Masses 1, 1, 4, 5 and 10 with charges 1, 2, 2, 3 and 2 in a 3D trap, at coupling 0.2

In the 3D continuum (ħ = 1), with no exchange symmetry imposed,
H = p₁²/2 + p₂²/2 + p₃²/8 + p₄²/10 + p₅²/20 + r₁²/2 + r₂² + r₃² + 3r₄²/2 + r₅² + 0.4/r₁₂ + 0.4/r₁₃ + 0.6/r₁₄ + 0.4/r₁₅ + 0.8/r₂₃ + 1.2/r₂₄ + 0.8/r₂₅ + 1.2/r₃₄ + 0.8/r₃₅ + 1.2/r₄₅.
Bound the lowest energy E.

Final and intermediate bounds are rounded outwards (lower ones down, upper ones up), with their coefficients rounded in the safe direction. Gaps come from the printed bounds.

1. No repulsion. Dropping the positive repulsion leaves independent oscillators, so E ≥ (3/2)(1 + √2 + √2/2 + √15/5 + √5/5) ≥ 6.51.

2. Tangents. By convexity in r², g/r ≥ 3g/(2d) − gr²/(2d³):
d = 2: 0.4/r₁₂ ≥ 0.3 − 0.05r₁₂²/2
d = 1.7: 0.4/r₁₃ ≥ 0.352 − 0.082r₁₃²/2
d = 1.6: 0.6/r₁₄ ≥ 0.562 − 0.147r₁₄²/2
d = 2: 0.4/r₁₅ ≥ 0.3 − 0.05r₁₅²/2
d = 1.6: 0.8/r₂₃ ≥ 0.75 − 0.196r₂₃²/2
d = 1.5: 1.2/r₂₄ ≥ 1.2 − 0.356r₂₄²/2
d = 1.5: 0.8/r₂₅ ≥ 0.8 − 0.238r₂₅²/2
d = 1.3: 1.2/r₃₄ ≥ 1.384 − 0.547r₃₄²/2
d = 1.3: 0.8/r₃₅ ≥ 0.923 − 0.365r₃₅²/2
d = 1.3: 1.2/r₄₅ ≥ 1.384 − 0.547r₄₅²/2
The potential is then at least 7.955 + Σ Kᵢⱼrᵢ·rⱼ/2, with K = [0.671, 0.05, 0.082, 0.147, 0.05; 0.05, 1.16, 0.196, 0.356, 0.238; 0.082, 0.196, 0.81, 0.547, 0.365; 0.147, 0.356, 0.547, 1.403, 0.547; 0.05, 0.238, 0.365, 0.547, 0.8].

3. A sum of squares. For symmetric B and the mass matrix M, Σ ‖(∇ⱼ + (Br)ⱼ)ψ‖²/(2mⱼ) ≥ 0 says that the kinetic energy plus r·BM⁻¹Br/2 is at least (3/2)Σ Bᵢᵢ/mᵢ. B = [0.8, 0.02, 0.05, 0.1, 0.03; 0.02, 1.06, 0.11, 0.21, 0.15; 0.05, 0.11, 1.67, 0.54, 0.42; 0.1, 0.21, 0.54, 2.47, 0.61; 0.03, 0.15, 0.42, 0.61, 2.52] leaves
K − BM⁻¹B = [0.027885, 0.006775, 0.006865, 0.00482, −0.00201; 0.006775, 0.021905, 0.003495, 0.00366, 0.00343; 0.006865, 0.003495, 0.022215, 0.00107, −0.00007; 0.00482, 0.00366, 0.00107, 0.01861, 0.00074; −0.00201, 0.00343, −0.00007, 0.00074, 0.02304],
which is diagonally dominant, hence nonnegative. Dropping it, E ≥ 7.955 + (3/2)(0.8 + 1.06 + 1.67/4 + 2.47/5 + 2.52/10) ≥ 12.49.

4. A Gaussian trial state. In exp(−r·Cr/20), ⟨pᵢ²⟩ = 0.15Cᵢᵢ, and each Cartesian component has the covariance 5C⁻¹. A component of rᵢⱼ has the variance σ² = 5(C⁻¹ᵢᵢ + C⁻¹ⱼⱼ − 2C⁻¹ᵢⱼ), and ⟨1/rᵢⱼ⟩ = √(2/π)/σ. Take C = [7, 0, 1, 1, 1; 0, 10, 1, 2, 2; 1, 1, 16, 5, 4; 1, 2, 5, 24, 7; 1, 2, 4, 7, 21], whose leading minors are 7, 70, 1103, 24355, 445680, with C⁻¹ = [64627, 1031, −3108, −1526, −2075; 1031, 45883, −1284, −2638, −3295; −3108, −1284, 30672, −5016, −3900; −1526, −2638, −5016, 21628, −5930; −2075, −3295, −3900, −5930, 24355]/445680.
Kinetic energy: 0.075(7 + 10 + 16/4 + 24/5 + 21/10) ≤ 2.093
Trap: (15/2)(64627 + 2·45883 + 2·30672 + 3·21628 + 2·24355)/445680 ≤ 5.576
Repulsion: √(178272/π)·(0.4/√108448 + 0.4/√101515 + 0.6/√89307 + 0.4/√93132 + 0.8/√79123 + 1.2/√72787 + 0.8/√76828 + 1.2/√62332 + 0.8/√62827 + 1.2/√57843) ≤ 6.898
So E ≤ 2.093 + 5.576 + 6.898 ≤ 14.57.

Result: 12.49 ≤ E ≤ 14.57. The gap is 25.8% of the trial energy's rise above step 1, 8.06.

Second case. With no exchange symmetry imposed,
H = p₁²/2 + p₂²/2 + p₃²/8 + p₄²/10 + p₅²/20 + r₁²/2 + r₂² + r₃² + 3r₄²/2 + r₅² + 1/r₁₂ + 1/r₁₃ + 1.5/r₁₄ + 1/r₁₅ + 2/r₂₃ + 3/r₂₄ + 2/r₂₅ + 3/r₃₄ + 2/r₃₅ + 3/r₄₅.

1. No repulsion. As in the last case.

2. Tangents. By convexity in r², g/r ≥ 3g/(2d) − gr²/(2d³):
d = 2: 1/r₁₂ ≥ 0.75 − 0.125r₁₂²/2
d = 2: 1/r₁₃ ≥ 0.75 − 0.125r₁₃²/2
d = 2: 1.5/r₁₄ ≥ 1.125 − 0.188r₁₄²/2
d = 2: 1/r₁₅ ≥ 0.75 − 0.125r₁₅²/2
d = 2: 2/r₂₃ ≥ 1.5 − 0.25r₂₃²/2
d = 1.8: 3/r₂₄ ≥ 2.5 − 0.515r₂₄²/2
d = 2: 2/r₂₅ ≥ 1.5 − 0.25r₂₅²/2
d = 1.7: 3/r₃₄ ≥ 2.647 − 0.611r₃₄²/2
d = 1.7: 2/r₃₅ ≥ 1.764 − 0.408r₃₅²/2
d = 1.7: 3/r₄₅ ≥ 2.647 − 0.611r₄₅²/2
The potential is then at least 15.933 + Σ Kᵢⱼrᵢ·rⱼ/2, with K = [0.437, 0.125, 0.125, 0.188, 0.125; 0.125, 0.86, 0.25, 0.515, 0.25; 0.125, 0.25, 0.606, 0.611, 0.408; 0.188, 0.515, 0.611, 1.075, 0.611; 0.125, 0.25, 0.408, 0.611, 0.606].

3. A sum of squares. B = [0.64, 0.07, 0.09, 0.14, 0.1; 0.07, 0.89, 0.15, 0.37, 0.15; 0.09, 0.15, 1.31, 0.71, 0.51; 0.14, 0.37, 0.71, 1.89, 0.79; 0.1, 0.15, 0.51, 0.79, 1.91] leaves
K − BM⁻¹B = [0.015555, 0.002665, 0.002445, −0.004295, −0.002195; 0.002665, 0.027745, 0.000885, −0.002435, 0.003265; 0.002445, 0.000885, 0.019545, 0.001705, −0.000115; −0.004295, −0.002435, 0.001705, 0.015645, 0.001465; −0.002195, 0.003265, −0.000115, 0.001465, 0.018845],
which is diagonally dominant, hence nonnegative. Dropping it, E ≥ 15.933 + (3/2)(0.64 + 0.89 + 1.31/4 + 1.89/5 + 1.91/10) ≥ 19.57.

4. A Gaussian trial state. Take C = [7, 1, 0, 1, 1; 1, 8, 2, 4, 3; 0, 2, 13, 7, 5; 1, 4, 7, 19, 7; 1, 3, 5, 7, 15], whose leading minors are 7, 55, 687, 9662, 111467, with C⁻¹ = [16354, −1698, 847, −525, −788; −1698, 16180, −456, −2481, −1813; 847, −456, 11256, −3292, −2181; −525, −2481, −3292, 8489, −2333; −788, −1813, −2181, −2333, 9662]/111467.
Kinetic energy: 0.075(7 + 8 + 13/4 + 19/5 + 15/10) ≤ 1.767
Trap: (15/2)(16354 + 2·16180 + 2·11256 + 3·8489 + 2·9662)/111467 ≤ 7.807
Repulsion: √(44586.8/π)·(1/√35930 + 1/√25916 + 1.5/√25893 + 1/√27592 + 2/√28348 + 3/√29631 + 2/√29468 + 3/√26329 + 2/√25280 + 3/√22817) ≤ 14.143
So E ≤ 1.767 + 7.807 + 14.143 ≤ 23.72.

Result: 19.57 ≤ E ≤ 23.72. The gap is 24.1% of the trial energy's rise above step 1, 17.21.

Third case. With no exchange symmetry imposed,
H = p₁²/2 + p₂²/2 + p₃²/8 + p₄²/10 + p₅²/20 + r₁²/2 + r₂² + r₃² + 3r₄²/2 + r₅² + 2/r₁₂ + 2/r₁₃ + 3/r₁₄ + 2/r₁₅ + 4/r₂₃ + 6/r₂₄ + 4/r₂₅ + 6/r₃₄ + 4/r₃₅ + 6/r₄₅.

1. No repulsion. As in the last case.

2. Tangents. By convexity in r², g/r ≥ 3g/(2d) − gr²/(2d³):
d = 2.44: 2/r₁₂ ≥ 1.229 − 0.138r₁₂²/2
d = 2.323: 2/r₁₃ ≥ 1.291 − 0.160r₁₃²/2
d = 2.3: 3/r₁₄ ≥ 1.956 − 0.247r₁₄²/2
d = 2.3: 2/r₁₅ ≥ 1.304 − 0.165r₁₅²/2
d = 2.2: 4/r₂₃ ≥ 2.727 − 0.376r₂₃²/2
d = 2.22: 6/r₂₄ ≥ 4.054 − 0.549r₂₄²/2
d = 2.22: 4/r₂₅ ≥ 2.702 − 0.366r₂₅²/2
d = 2.2: 6/r₃₄ ≥ 4.090 − 0.564r₃₄²/2
d = 2.2: 4/r₃₅ ≥ 2.727 − 0.376r₃₅²/2
d = 2.2: 6/r₄₅ ≥ 4.090 − 0.564r₄₅²/2
The potential is then at least 26.17 + Σ Kᵢⱼrᵢ·rⱼ/2, with K = [0.29, 0.138, 0.16, 0.247, 0.165; 0.138, 0.571, 0.376, 0.549, 0.366; 0.16, 0.376, 0.524, 0.564, 0.376; 0.247, 0.549, 0.564, 1.076, 0.564; 0.165, 0.366, 0.376, 0.564, 0.529].

3. A sum of squares. B = [0.51, 0.09, 0.13, 0.2, 0.15; 0.09, 0.69, 0.31, 0.44, 0.31; 0.13, 0.31, 1.13, 0.57, 0.42; 0.2, 0.44, 0.57, 1.89, 0.62; 0.15, 0.31, 0.42, 0.62, 1.67] leaves
K − BM⁻¹B = [0.007325, −0.002325, −0.000025, 0.001975, −0.0029; −0.002325, 0.014445, −0.000355, −0.002315, −0.00028; −0.000025, −0.000355, 0.009155, −0.000925, 0.00093; 0.001975, −0.002315, −0.000925, 0.008315, −0.00015; −0.0029, −0.00028, 0.00093, −0.00015, 0.01053],
which is diagonally dominant, hence nonnegative. Dropping it, E ≥ 26.17 + (3/2)(0.51 + 0.69 + 1.13/4 + 1.89/5 + 1.67/10) ≥ 29.21.

4. A Gaussian trial state. Take C = [6, 1, 0, 2, 2; 1, 7, 3, 4, 2; 0, 3, 10, 8, 5; 2, 4, 8, 17, 8; 2, 2, 5, 8, 15], whose leading minors are 6, 41, 356, 3440, 36819, with C⁻¹ = [6824, −827, 1333, −868, −781; −827, 6386, −1300, −866, 154; 1333, −1300, 6503, −2522, −827; −868, −866, −2522, 4211, −1174; −781, 154, −827, −1174, 3440]/36819.
Kinetic energy: 0.075(6 + 7 + 10/4 + 17/5 + 15/10) = 1.53
Trap: (15/2)(6824 + 2·6386 + 2·6503 + 3·4211 + 2·3440)/36819 ≤ 10.616
Repulsion: √(14727.6/π)·(2/√14864 + 2/√10661 + 3/√12771 + 2/√11826 + 4/√15489 + 6/√12329 + 4/√9518 + 6/√15758 + 4/√11597 + 6/√9999) ≤ 24.158
So E ≤ 1.53 + 10.616 + 24.158 ≤ 36.31.

Result: 29.21 ≤ E ≤ 36.31. The gap is 23.8% of the trial energy's rise above step 1, 29.8.